Onsager's bound for 40 line charges in a round harmonic trap

40 classical line charges (or point vortices) move in a plane: 30 of kind A (charge q = 1) and 10 of kind B (charge q = 3). A pair at distance r has the energy −qq′ ln r, and the trap gives each particle qρ²/2, where ρ is its distance from the centre. Enclose the lowest energy E₀.

Bounds are rounded outwards (lower ones down, upper ones up). Gaps come from the printed bounds.

Onsager's idea is to smear each charge over a disc of radius a. By Newton's theorem that can only lower the repulsions, and it adds the self-energy q²(1/8 − ½ ln a). The result is a charged fluid, whose energy is convex in its density, so it can't lie below the fluid's equilibrium.

The fluid. A layer that encloses the charge y balances at ρ² = y, and adds (y/2)(1 − ln y) per unit charge, whose integral is y²(3/8 − ¼ ln y). Here y runs from 0 to 60, so ρ runs from 0 to 7.746 and the energy is −2334.9101.

Smearing also raises a particle's trap energy by (1/4)qa². The two costs are least at a² = q, when the disc has the fluid's density, and then total q²(3/8 − ½ ln a). The table uses the unrounded a.
kind | a | cost each | cost in all
A | 1 | 0.375 | 11.2500
B | 1.7321 | 0.903122 | 9.0312
Subtracting 20.2812 gives E₀ ≥ −2355.192.

The best of 300 numerical descents gives −2355.192 ≤ E₀ ≤ −2354.848. Its particles lie at these ρ:
kind | fluid | crystal | 2a | median distance to the nearest particle of any kind
A | 0.00–7.75 | 1 at 0.15, 5 at 1.66–2.27, 5 at 3.51–3.97, 6 at 4.79–5.43, 13 at 6.77–7.00 | 2.00 | 1.76
B | 0.00–7.75 | 2 at 2.99–3.25, 2 at 4.41–4.43, 6 at 6.15–6.31 | 3.46 | 2.48

Overlapping discs account for 10.8% of the gap (uncertified, from unrounded values): 37 AA pairs within 2.00, the closest at 1.69 (4.6%); 36 AB pairs within 2.73, the closest at 2.39 (4.9%) and 8 BB pairs within 3.46, the closest at 3.16 (1.3%). The rest is the smeared crystal's energy above the fluid's. Relative to Σq² = 120, the gap is 0.29%. Other shapes, each at its best size, do no better:
smearing | lower bound | gap
hollow rings | −2360.99 | 5.1%
Gaussian clouds | −2357.51 | 2.2%
discs of one radius, 1.414 | −2359.12 | 3.6%